Gap of the AKLT model on a decorated square lattice

Put a spin 2 on each vertex of degree 4 of the square lattice (the hubs), and 6 spins 1 along each edge. H sums, over neighbouring pairs, the projector on their highest total spin. Its unique ground state Ω has one spin-½ singlet on each bond. Bound the gap Δ on all large tori.

All bounds and ranges are rounded outwards (lower limits down, upper ones up). The percentage width comes from the printed bounds.

A star is a hub with ℓ sites on each leg. Its zero-energy states are labelled by a free spin ½ at the end of each leg. Their Gram matrix is the hub's symmetrizer, with each site multiplying its leg's σᶻ by −1/3 and σˣ, σʸ by −1/3. Normalized to mean 1, it has the eigenvalues
ℓ = 1: 64/81 (×2), 224/243 (×9), 496/405 (×5)
ℓ = 2: 6400/6561 (×2), 0.9917 (×9), 1.025 (×5)

Neighbouring stars share 2ℓ − 6 sites. Let δ be the cosine of the least nonzero angle between their zero-energy spaces, which such Gram matrices determine. The projectors P on the stars' excited states obey {P,P′} ≥ −δ(P + P′), and other pairs commute. So ΣP has a gap of at least 1 − 4δ:
ℓ | shared sites b | (1/3)ᵇ, for comparison | δ ≤ | 1 − 4δ ≥ | seconds, including any work on the star's gap below
4 | 2 | 0.111 | 0.112 | 0.552 | 0.3
5 | 4 | 0.0123 | 0.0124 | 0.95 | 0.2
6 | 6 | 0.00137 | 0.00138 | 0.994 | 0.3

The star with ℓ = 1 can be diagonalized. Its lowest sectors:
Sᶻ | states | zero modes | next level ≥
0 | 71 | 6 | 0.1706
1 | 65 | 4 | 0.1706
2 | 50 | 1 | 0.1706
3 | 31 | 0 | 0.1706
4 | 15 | 0 | 0.7767
Longer legs are glued on one at a time, each sharing one site with the star. Parts with gaps e and e′, whose zero-energy spaces meet at cosine d, have a joint gap of at least [e + e′ − √((e − e′)² + 4ee′d²)]/2. A star's terms add up to at least eP, and no bond lies in more than two stars, so H ≥ (e/2)ΣP.
For ℓ = 4, a leg has e′ ≥ 0.4489. The steps have d ≤ 0.461, 0.434, 0.387, 0.345 and leave e ≥ 0.12, 0.0916, 0.0751, 0.0646. So Δ ≥ 0.0646 × 0.552/2 ≥ 0.0178.
For ℓ = 5, a leg has e′ ≥ 0.4132. The steps have d ≤ 0.452, 0.431, 0.385, 0.34 and leave e ≥ 0.121, 0.092, 0.0753, 0.0649. So Δ ≥ 0.0649 × 0.95/2 ≥ 0.0308.
For ℓ = 6, a leg has e′ ≥ 0.3984. The steps have d ≤ 0.452, 0.431, 0.379, 0.335 and leave e ≥ 0.12, 0.0911, 0.0749, 0.0648. So Δ ≥ 0.0648 × 0.994/2 ≥ 0.0322.

Upper bound. Act on Ω with Σ(−1)ⁱuᵢOᵢ over the spins 1 of one edge, which by symmetry gives a state orthogonal to it. On that edge and its two hubs, Ω is an unknown mixture within 16 zero-energy states, so the trial energy lies between the extreme eigenvalues of a problem of that size. Where O = Sᶻ and S⁺ share a u, only the better is listed:
O | u | trial energy
S⁺ | 1, 1, 1, 1, 1, 1 | 0.378 to 0.425
S⁺ | 5, 3, 5, 5, 3, 5 | 0.374 to 0.421

So the model is gapped, with 0.0322 ≤ Δ ≤ 0.421, a width of 92% of the upper bound.